Weighted cluster bounds for the Kondo lattice model on the square lattice at n = 2/3

Spin-½ electrons move on an infinite two-dimensional lattice. Each site i also has a localized spin ½, labelled i′. The bond vectors, in the lattice basis, are (1,0), (0,1). Each site has four bonds.

  H = −Σ_bonds t T_ij + Σ_sites J_K S_i·S_i′,

with T_ij = Σ_σ (c†_iσ c_jσ + h.c.), n_i = n_i↑ + n_i↓ and S_i the spin at i. Here t = 1 and J_K = 1. There are n = 2/3 electrons per site, and e is the ground-state energy per site. How well do clusters of 2 to 6 sites, and stars, bound e from below?

Bounds are rounded outwards (lower ones down, upper ones up), and levels are rounded down unless marked “about”. Unless stated otherwise, gaps and percentages come from the printed numbers.

Single bonds. Sharing each site's terms equally among its bonds writes H as a sum of two-site operators h.
  2 per cell: h = −T_12 + 0.25(S_1·S_1′ + S_2·S_2′). With N = 0 to 4 electrons the lowest levels are 0, −0.0625 − 0.125√73 ≥ −1.1306, −2.0134, −0.0625 − 0.125√73 ≥ −1.1306 and 0.
A bond holds N = 4/3 on average, and the cheapest mixture has N = 1 and 2, with weights 2/3 and 1/3, so e ≥ 2 × [2/3 × (−1.1306) + 1/3 × (−2.0134)] ≥ −2.8498.

Stars. Give each site its own terms, with μ = −0.8, and half of each of its bonds. Its neighbours then enter through a single orbital 2, with hopping ½√(Σt²).
  Σt² = 4 × 1², so h = −T_12 + S_1·S_1′ + 0.8 n_1, with lowest levels 0, 0.025 − 0.025√1601 ≥ −0.9754, −1.4024, 0.825 − 0.025√2561 ≥ −0.4402 and 1.6 for N = 0 to 4.
So e ≥ −1.4024 − 0.8 × 2/3 ≥ −1.9358.

Upper bounds come from trial states. Uncorrelated sites, filled at random so as to minimize just the on-site terms, have energy −0.5. A Fermi sea among frozen local spins (hardly any net spin) gives e ≤ −1.5151. Separate strips holding 3/4 of the bonds, in matrix-product states of bond dimension 50, give e ≤ −1.3624. A gap is the distance from a lower bound to −1.5151, relative to the energy −0.5 + 1.5151 = 1.0151 gained over the uncorrelated sites.

Anderson's clusters. Averaging a ground state over the lattice's symmetries keeps its energy and gives equivalent terms equal means. So if a cluster operator h has the same total coefficient, for each type of term, as one cell of H − μ Σ n_i, then e − (2/3)μ = ⟨h⟩, which is at least the lowest level λ of h over all sectors of particle number and Sᶻ. Each bound has its own best μ, and a cluster's means refer to a mixture of the lowest states of h with the right density. The table gives the lower bound on e when each total is shared equally, and when the shares are optimized. Sites are named by position, so 10 is the site at (1,0).
row | sites | shape | bonds | largest sector | equal weights | optimized | gap | seconds
(a) | 00 01 10 | path | 2 | 56 | −2.8503 | −2.6888 | 116% | <0.1
(b) | 00 01 10 11 | 4-ring | 4 | 346 | −2.1199 | −2.1199 | 60% | <0.1
(c) | 00 01 02 11 | star | 3 | 346 | −2.4534 | −2.2193 | 69% | 0.2
(d) | 00 01 02 10 11 | 4-ring, one dangling site | 5 | 2252 | −2.1500 | −2.0546 | 53% | 2
(e) | 01 10 11 12 21 | star | 4 | 2252 | −2.2156 | −1.9356 | 41% | 1
(f) | 00 01 02 10 11 12 | two 4-rings | 7 | 15184 | −2.0095 | −1.9308 | 41% | 42
(g) | 01 02 10 11 12 21 | 4-ring, two dangling sites | 6 | 15184 | −2.1518 | −1.9331 | 41% | 62
With equal weights (d), (e) and (g) each lose to some smaller cluster. Optimized, (e) with 5 sites beats every equal-weight row. At equal size, optimized (e) beats (d) despite having fewer bonds.

Number the sites as listed, from 1. Row (a) has bonds 12 13. Its optimized weights, at μ = −3.33, round to
  h = −2(T_12 + T_13)/2 + 0.66 S_1·S_1′ + 0.34(S_2·S_2′ + S_3·S_3′)/2 + 1.78 n_1 + 1.55(n_2 + n_3)/2.
With 0, 1, 2, … electrons the lowest levels are about 0.00, −0.42, −0.469, 0.22, 1.08, 3.53, 6.66. The proved minimum gives e ≥ −0.4689 − 3.33 × 2/3 = −2.6889. A separate certificate, not shown, has less rounded coefficients, and its own minimum over all particle numbers gives −2.6888.

Row (c) has bonds 12 23 24. Its optimized weights, at μ = −0.87, round to
  h = −2(T_12 + T_23 + T_24)/3 + S_2·S_2′ + 0.87 n_2.
The levels are about 0.00, −1.10, −1.639, −1.639, −1.639, −1.639, −1.639, −0.48, 1.74. The proved minimum gives e ≥ −1.6393 − 0.87 × 2/3 = −2.2193.

Row (d) has bonds 12 14 23 25 45. Its optimized weights, at μ = −0.85, round to
  h = −1.05(T_12 + T_25)/2 − 0.62(T_14 + T_45)/2 − 0.33 T_23 + 0.33(S_1·S_1′ + S_5·S_5′)/2 + 0.5 S_2·S_2′ + 0.04 S_3·S_3′ + 0.13 S_4·S_4′ + 0.17(n_1 + n_5)/2 + 0.49 n_2 + 0.08 n_3 + 0.11 n_4.
The levels are about 0.00, −0.82, −1.41, −1.488, −1.489, −1.482, −1.31, −1.07, −0.70, 0.28, 1.70. The proved minimum gives e ≥ −1.4886 − 0.85 × 2/3 ≥ −2.0553. A separate certificate with less rounded coefficients gives −2.0546.

Row (e) has bonds 13 23 34 35. In its certificate, at μ = −0.77, h is the sum over rows of the coefficient times the average of the operators.
operators | equal share | mean at equal shares (uncertified) | optimized coefficient, rounded
S_i·S_i′, total 1:
  S_1·S_1′, S_2·S_2′, S_4·S_4′, S_5·S_5′ | 4/5 | −0.28 | 0
  S_3·S_3′ | 1/5 | −0.02 | 1
n_i, total 0.77:
  n_1, n_2, n_4, n_5 | 4/5 | 0.59 | 0
  n_3 | 1/5 | 0.99 | 0.77
The terms that leave no choice add −2(T_13 + T_23 + T_34 + T_35)/4.
The levels are about 0.00, −0.99, −1.422, −1.422, −1.422, −1.422, −1.422, −1.422, −1.422, −0.48, 1.54. The proved minimum gives e ≥ −1.4223 − 0.77 × 2/3 ≥ −1.9357. Keeping more decimals of the minimum gives −1.9356. Equal weights let ⟨n_3⟩ exceed ⟨n_1⟩ by 0.40, and the optimum brings both to about 0.67.

Reweighting (e) gains 0.2800, or 40% of its gap at equal weights. By the unrounded bounds of separate runs, reweighting only S_i·S_i′ gives 55% of that gain and only n_i gives 37%.

The gap 0.4205 of (e) splits among the terms of H by the difference of their uncertified means:
term | coefficient per site | mean in the bound | in the best trial state | part of the gap
T_ij | −2 | 0.9121 | 0.7426 | 0.339
S_i·S_i′ | 1 | −0.1115 | −0.0299 | 0.082

Result: −1.9308 ≤ e ≤ −1.5151, a gap of 41%. The lower bound comes from row (f), by a separate certificate that is not shown.